Gap of a frustration-free condensate with 6 modes

N bosons with annihilators a, b, c, d, e, f have the Hamiltonian H/N, where H = B₁†B₁ + B₂†B₂ + 2B₃†B₃ and
B₁ = ae − bd
B₂ = 2af − cd
B₃ = 2bf − ce
Bound the least nonzero level Δ as N → ∞.

All bounds are rounded outwards (lower ones down, upper ones up). The percentage width comes from the printed bounds.

H is a sum of positive terms hᵢⱼ, one for each pair of particles. On monomials in the creation operators it acts by differentiation, and is an integer matrix. It conserves n(b) + n(c) − n(d), n(b) + n(e) and n(c) + n(f). Two particles: H = [[1,−1], [−1,1]] on ae,bd; H = [[4,−2], [−2,1]] on af,cd; H = [[8,−4], [−4,2]] on bf,ce; and H = 0 on any other pair. So a pair term has norm 10.

Upper bounds. A condensate φ on which every B vanishes has zero energy. Move one boson to an eigenvector of the weighted sum of ∇B∇Bᵀ/|φ|². That state is an eigenstate of H/N up to an error of order 1/√N, so each nonzero eigenvalue x is at least Δ. A search for condensates with low x gave these examples. By amplitudes a:b:c:d:e:f,
1:0:0:0:0:0 has [[0,0,0,0,0,0], [0,0,0,0,0,0], [0,0,0,0,0,0], [0,0,0,0,0,0], [0,0,0,0,1,0], [0,0,0,0,0,4]], x⁴(x − 1)(x − 4) = 0, so Δ ≤ 1.
0:1:0:0:0:0 has [[0,0,0,0,0,0], [0,0,0,0,0,0], [0,0,0,0,0,0], [0,0,0,1,0,0], [0,0,0,0,0,0], [0,0,0,0,0,8]], x⁴(x − 1)(x − 8) = 0, so Δ ≤ 1.
0:0:1:0:0:0 has [[0,0,0,0,0,0], [0,0,0,0,0,0], [0,0,0,0,0,0], [0,0,0,1,0,0], [0,0,0,0,2,0], [0,0,0,0,0,0]], x⁴(x − 1)(x − 2) = 0, so Δ ≤ 1.
0:0:0:1:0:0 has [[0,0,0,0,0,0], [0,1,0,0,0,0], [0,0,1,0,0,0], [0,0,0,0,0,0], [0,0,0,0,0,0], [0,0,0,0,0,0]], x⁴(x − 1)² = 0, so Δ ≤ 1.
0:0:0:0:1:0 has [[1,0,0,0,0,0], [0,0,0,0,0,0], [0,0,2,0,0,0], [0,0,0,0,0,0], [0,0,0,0,0,0], [0,0,0,0,0,0]], x⁴(x − 1)(x − 2) = 0, so Δ ≤ 1.
0:0:0:1:1:0 has [[1,−1,0,0,0,0], [−1,1,0,0,0,0], [0,0,3,0,0,0], [0,0,0,0,0,0], [0,0,0,0,0,0], [0,0,0,0,0,0]]/2, x⁴(x − 1)(2x − 3) = 0, so Δ ≤ 1.

Lower bounds. H² sums products of pair terms that coincide (≥ 0), share one particle (T) or are disjoint (R ≥ 0). If T + tR ≥ κH for n particles and some fixed t, averaging over the n-subsets of N particles gives T + tR(n − 3)/(N − 3) ≥ κH(N − 2)/(n − 2). For large N the left side is at most H², so Δ ≥ κ/(n − 2). For n = 3, κ is the least generalized eigenvalue away from the zero mode. On the classes of connected states on which H acts, leaving out repeated spectra:
a²e,abd: H = [[2,−1], [−2,1]], T = [[2,−1], [−2,1]], κ = 1
a²f,acd: H = [[8,−2], [−4,1]], T = [[32,−8], [−16,4]], κ = 4
abf,ace,bcd: H = [[12,−4,−2], [−4,3,−1], [−2,−1,2]], T = [[64,−18,−14], [−18,4,5], [−14,5,2]], 5κ² − 24κ − 17 = 0, κ = (12 − √229)/5
aef,bdf,cde: H = [[5,−1,−2], [−1,9,−4], [−2,−4,3]], T = [[8,−4,−2], [−4,16,−6], [−2,−6,4]], (11κ − 14)(κ − 2) = 0, κ = 14/11
b²f,bce: H = [[16,−4], [−8,2]], T = [[128,−32], [−64,16]], κ = 8
bcf,c²e: H = [[8,−8], [−4,4]], T = [[16,−16], [−8,8]], κ = 2
That proves nothing.
For n = 4, t = 1, κ is the least generalized eigenvalue away from the zero mode. On the worst classes of connected states on which H acts, leaving out repeated spectra:
a³e,a²bd: H = [[3,−1], [−3,1]], T + R = [[6,−2], [−6,2]], κ = 2
a²bf,a²ce,abcd: H = [[16,−4,−2], [−4,4,−1], [−4,−2,2]], T + R = [[160,−36,−22], [−36,10,4], [−44,8,7]], 3κ² − 32κ + 19 = 0, κ = (16 − √199)/3
a²cf,ac²d: H = [[8,−4], [−4,2]], T + R = [[40,−20], [−20,10]], κ = 5
a²e²,abde,b²d²: H = [[4,−1,0], [−4,2,−4], [0,−1,4]], T + R = [[12,−4,4], [−16,8,−16], [4,−4,12]], (κ − 2)(κ − 4) = 0, κ = 2
a²ef,abdf,acde,bcd²: H = [[10,−1,−2,0], [−2,13,−4,−4], [−4,−4,4,−2], [0,−2,−1,4]], T + R = [[66,−13,−14,8], [−26,93,−20,−40], [−28,−20,15,4], [8,−20,2,12]], 27κ³ − 401κ² + 1632κ − 1198 = 0, κ = 0.9356
a²f²,acdf,c²d²: H = [[16,−2,0], [−8,5,−8], [0,−2,4]], T + R = [[192,−32,16], [−128,32,−32], [16,−8,12]], κ² − 15κ + 32 = 0, κ = (15 − √97)/2
ab²f,abce,b²cd: H = [[20,−4,−2], [−8,3,−2], [−2,−1,3]], T + R = [[256,−50,−28], [−100,21,8], [−28,4,6]], 7κ² − 97κ + 94 = 0, κ = (97 − 3√753)/14
abcf,ac²e,bc²d: H = [[12,−8,−4], [−4,5,−1], [−2,−1,3]], T + R = [[84,−52,−32], [−26,16,10], [−16,10,6]], 7κ² − 49κ − 2 = 0, κ = (49 − 3√273)/14
abef,ace²,b²df,bcde: H = [[13,−8,−2,−2], [−4,6,0,−1], [−1,0,18,−4], [−2,−2,−8,4]], T + R = [[105,−68,−42,−8], [−34,26,16,0], [−21,16,194,−46], [−8,0,−92,27]], 51κ³ − 1016κ² + 5408κ − 4811 = 0, κ = 1.107
abf²,acef,bcdf,c²de: H = [[24,−4,−2,0], [−8,7,−1,−4], [−4,−1,10,−8], [0,−2,−4,6]], T + R = [[416,−82,−54,32], [−164,48,17,−24], [−108,17,54,−44], [32,−12,−22,26]], 39κ³ − 965κ² + 5237κ − 7907 = 0, κ = 2.740
adef,bd²f,cd²e: H = [[5,−2,−4], [−1,10,−4], [−2,−4,4]], T + R = [[13,−10,−8], [−5,34,−12], [−4,−12,10]], (3κ − 7)(2κ − 7) = 0, κ = 7/3
ae²f,bdef,cde²: H = [[6,−1,−2], [−2,9,−8], [−2,−4,5]], T + R = [[18,−5,−4], [−10,33,−28], [−4,−14,16]], 13κ² − 85κ + 136 = 0, κ = (85 − 3√17)/26
bc²f,c³e: H = [[8,−12], [−4,6]], T + R = [[32,−48], [−16,24]], κ = 4
That proves nothing.

Lower bounds on Δ as n grows. Knabe's version uses only the n-particle gap ε and the pair term's norm, and the other columns are κ/(n − 2):
n | largest matrix | gap ε of H ≥ | Knabe (ε − 10)/(n − 2) | t = 0 | t = 1 | t = 100 | seconds
3 | 3 | 3 | none | fails (≈ −0.63) | fails (≈ −0.63) | fails (≈ −0.63) | 0.03
4 | 4 | 4 | none | fails (≈ −0.020) | fails (≈ −0.020) | fails (≈ −0.020) | 0.08
5 | 5 | 5 | none | 0.294 | 0.294 | 0.294 | 0.5
7 | 8 | 7 | none | 0.606 | 0.606 | 0.606 | 1
10 | 14 | 10 | none | 0.789 | 0.789 | 0.789 | 4

So 0.789 ≤ Δ ≤ 1, a width of 21% of the upper bound. A worst state (uncertified) at n = 10, t = 100 has mean composition 2:18:70:8:2:<1%, against 0:0:100:0:0:0% for the nearest tied best condensate above.